Ground state of a quantum graph with one independent loop and five Dirichlet ends

The wires are AB, AC, BD, BE, CE, DF, DG, EH, AO, CO, DO, FO, FO of length 1. On each, the Hamiltonian is −d²/dx². At an end marked O, ψ = 0. At the vertices A to H, ψ is continuous and its outgoing slopes add up to zero. Bound the lowest level λ₁.

Bounds are rounded outwards (lower ones down, upper ones up), and the tabulated energies are rounded up. Gaps come from the printed bounds.

The total length is 13, and cutting DG or EH would isolate a part from O, so rearrangement onto an interval with one free end gives λ₁ ≥ π²/676 ≥ 0.0146.

The torsion function w solves −w″ = 1. Its vertex values, named after the vertices, obey Σ(own − neighbour's)/ℓ = Σℓ/2, summed over a vertex's wires, of lengths ℓ:

6A − 2B − 2C = 3
−2A + 6B − 2D − 2E = 3
−2A + 6C − 2E = 3
−B + 4D − F − G = 2
−2B − 2C + 6E − 2H = 3
−2D + 6F = 3
−2D + 2G = 1
−2E + 2H = 1

So (A, B, C, D, E, F, G, H) = (89, 122, 94, 84, 142, 45, 101, 159)/34.

wire | ℓ | w, with x from the first end | maximum | ∫w | ∫w²
AB | 1 | 89/34 + 25x/17 − x²/2 | 61/17 at B | 3.1863 | 10.232
AC | 1 | 89/34 + 11x/17 − x²/2 | 2.827 at x = 11/17 | 2.7745 | 7.701
BD | 1 | 61/17 − 21x/34 − x²/2 | 61/17 at B | 3.1127 | 9.795
BE | 1 | 61/17 + 37x/34 − x²/2 | 71/17 at E | 3.9657 | 15.757
CE | 1 | 47/17 + 65x/34 − x²/2 | 71/17 at E | 3.5539 | 12.798
DF | 1 | 42/17 − 11x/17 − x²/2 | 42/17 at D | 1.9804 | 4.033
DG | 1 | 42/17 + x − x²/2 | 101/34 at G | 2.8039 | 7.884
EH | 1 | 71/17 + x − x²/2 | 159/34 at H | 4.5098 | 20.361
AO | 1 | 89/34 − 36x/17 − x²/2 | 89/34 at A | 1.3922 | 2.510
CO | 1 | 47/17 − 77x/34 − x²/2 | 47/17 at C | 1.4657 | 2.787
DO | 1 | 42/17 − 67x/34 − x²/2 | 42/17 at D | 1.3186 | 2.249
FO | 1 | 45/34 − 14x/17 − x²/2 | 45/34 at F | 0.7451 | 0.703
FO | 1 | 45/34 − 14x/17 − x²/2 | 45/34 at F | 0.7451 | 0.703

For a positive function, the least value of −w″/w is a lower bound (Barta), so λ₁ ≥ 1/max w ≥ 0.2138. As a trial state, w gives λ₁ ≤ ∫w/∫w² ≈ 31.55/97.51, at most 0.3236.

Grounding one more vertex (ψ = 0 there) gives a lowest level of at most λ₂. The new torsion function peaks at 29/9 for A, 57/26 for B, 114/43 for C, 15/4 for D, 35/16 for E, 4.475 for F, 108/25 for G and 28/11 for H. With E grounded it has A = 21/16, B = 3/2, C = 15/16, D = 27/16, F = 17/16, G = 35/16, H = 1/2 and peaks at G, so Barta gives λ₂ ≥ 0.457.

With more digits, the energy of w is 31.554/97.511 ≈ 0.32359, and its variance is 13/97.511 − 0.32359² ≈ 0.02861. Temple's bound is 0.32359 − 0.02861/(0.457 − 0.32359), so λ₁ ≥ 0.1091, no better than Barta's 0.2138. Each further step solves −v″ = w and replaces w by v. The table gives its energy and variance, and Temple's bound both with λ₂ ≥ 0.457 and with λ₂ ≥ 0.844, which an exact count of levels proves.

step | upper | variance | lower, with 0.457 | with 0.844 | smaller gap/upper | time so far
1 | 0.3236 | 0.02861 | 0.1091 | 0.2686 | 17% | <1 ms
2 | 0.30997 | 0.00085 | 0.3041 | 0.3083 | 0.54% | 2 ms
3 | 0.30881 | 9.1×10⁻⁵ | 0.30819 | 0.30863 | 0.058% | 3 ms
4 | 0.3086671 | 1.17×10⁻⁵ | 0.308588 | 0.308645 | 0.0072% | 4 ms